The hyperfine ground state of a donor with 25 nuclei

A spin 1/2, S₁, has H = Σ A S₁·I (model values, MHz) with 1 × ⁷⁵As (I = 3/2, A = 30), 2 × ²⁹Si (I = 1/2, A = 12), 4 × ²⁹Si (I = 1/2, A = 8), 6 × ²⁹Si (I = 1/2, A = 4) and 12 × ²⁹Si (I = 1/2, A = 3). Bound the lowest energy E₀.

Bounds are rounded outwards (lower ones down, upper ones up), term by term in the sums for δ. Errors come from the printed bounds.

E₀ is at least the sum of the minima of H's parts, and for spins a ≤ b a dot product lies between −a(b+1) and ab. Nucleus by nucleus, E₀ ≥ −30×(1/2)×(3/2 + 1) − 2×12×(1/2)×(1/2 + 1) − 4×8×(1/2)×(1/2 + 1) − 6×4×(1/2)×(1/2 + 1) − 12×3×(1/2)×(1/2 + 1) = −124.5.

Call the groups' total spins S₂ to S₆. A star of bonds has no sign problem, so by Perron–Frobenius the ground state has each at its largest size, K = 3/2 for S₂, 2×1/2 = 1 for S₃, 4×1/2 = 2 for S₄, 6×1/2 = 3 for S₅ and 12×1/2 = 6 for S₆. Lieb–Mattis gives its total spin, S = |3/2 + 1 + 2 + 3 + 6 − 1/2| = 13. The collinear state gives E₀ ≤ −(1/2)×(30×3/2 + 12×1 + 8×2 + 4×3 + 3×6) = −51.5, and group by group E₀ ≥ −30×(1/2)×(3/2 + 1) − 12×(1/2)×(1 + 1) − 8×(1/2)×(2 + 1) − 4×(1/2)×(3 + 1) − 3×(1/2)×(6 + 1) = −80.

Slice the couplings into nested layers, each with one coupling to a sum of spins S(…):
  18 S₁·S₂ ≥ −18×(1/2)×(3/2 + 1) = −22.5
  4 S₁·S(2,3) ≥ −4×(1/2)×(5/2 + 1) = −7
  4 S₁·S(2,3,4) ≥ −4×(1/2)×(9/2 + 1) = −11
  S₁·S(2,3,4,5) ≥ −1×(1/2)×(15/2 + 1) = −4.25
  3 S₁·S(2…6) ≥ −3×(1/2)×(27/2 + 1) = −21.75
So E₀ ≥ −66.5.

For spin 1/2 and A > 0 the ground state has every group up and the central spin down, mixed with single flip-flops. Its energy is −ΣAK/2 − δ, where the secular equation reads δ = Σ A²K/(2ΣAK + 2δ − A). Here 2ΣAK = 206 and A²K = 30²×3/2 = 1350, 12²×1 = 144, 8²×2 = 128, 4²×3 = 48, 3²×6 = 54. The right side falls with δ, so upper and lower bounds alternate, starting from half the largest A:
  δ ≤ 15 gives δ ≥ 1350/206 + 144/224 + 128/228 + 48/232 + 54/233 ≥ 6.553 + 0.642 + 0.561 + 0.206 + 0.231 = 8.193
  δ ≥ 8.193 gives δ ≤ 1350/192.386 + 144/210.386 + 128/214.386 + 48/218.386 + 54/219.386 ≤ 7.018 + 0.685 + 0.598 + 0.22 + 0.247 = 8.768
  δ ≤ 8.768 gives δ ≥ 1350/193.536 + 144/211.536 + 128/215.536 + 48/219.536 + 54/220.536 ≥ 6.9754 + 0.6807 + 0.5938 + 0.2186 + 0.2448 = 8.7133
  δ ≥ 8.7133 gives δ ≤ 1350/193.4266 + 144/211.4266 + 128/215.4266 + 48/219.4266 + 54/220.4266 ≤ 6.9794 + 0.6811 + 0.5942 + 0.2188 + 0.245 = 8.7185
So E₀ ≥ −(206/4 + 8.7185) = −60.2185, and E₀ ≤ −60.2133.

From above, couple spins of sizes a and b to c (a ⊗ b → c), step by step. In a coupled state Sᵢ acts as gᵢS(X) (projection theorem), with g = 1 at first. Joining X to Y adds the energy G times the product S(X)·S(Y), where G = Σ A gᵢgⱼ over the bonds between them:
  Align S(2,3,4) to 9/2: g = 2/9 for spin 1, 1/3 for spin 3/2 and 4/9 for spin 2.
  Align S(5,6) to 9: g = 1/3 for spin 3 and 2/3 for spin 6.
  S₁ with S(2,3,4), 1/2 ⊗ 9/2 → 4: product (20 − 0.75 − 24.75)/2 = −2.75, G = 30×(1/3) + 12×(2/9) + 8×(4/9) = 146/9, energy −803/18; g scales by (0.75 − 2.75)/20 = −1/10 and 11/10.
  S(1,2,3,4) with S(5,6), 4 ⊗ 9 → 13: product (182 − 20 − 90)/2 = 36, G = 4×(−1/10)×(1/3) + 3×(−1/10)×(2/3) = −1/3, energy −12.
So E₀ ≤ −803/18 − 12 = −1019/18, with S = 13.

Diagonalizing 6 states certifies −60.2180 ≤ E₀ ≤ −60.2179 MHz. Measured from the upper end, and relative to the 8.7179 that it gains below the collinear state, the errors are 737% for nuclei, 227% for groups, 72% for layers, <0.01% for δ's lower bound on E₀ and 41% for the coupled state. At total Sᶻ = 13, ⟨Sᶻ⟩ ≈ −0.419 for S₁, 1.434 for S₂, 0.994 for S₃, 1.995 for S₄, 2.998 for S₅ and 5.998 for S₆.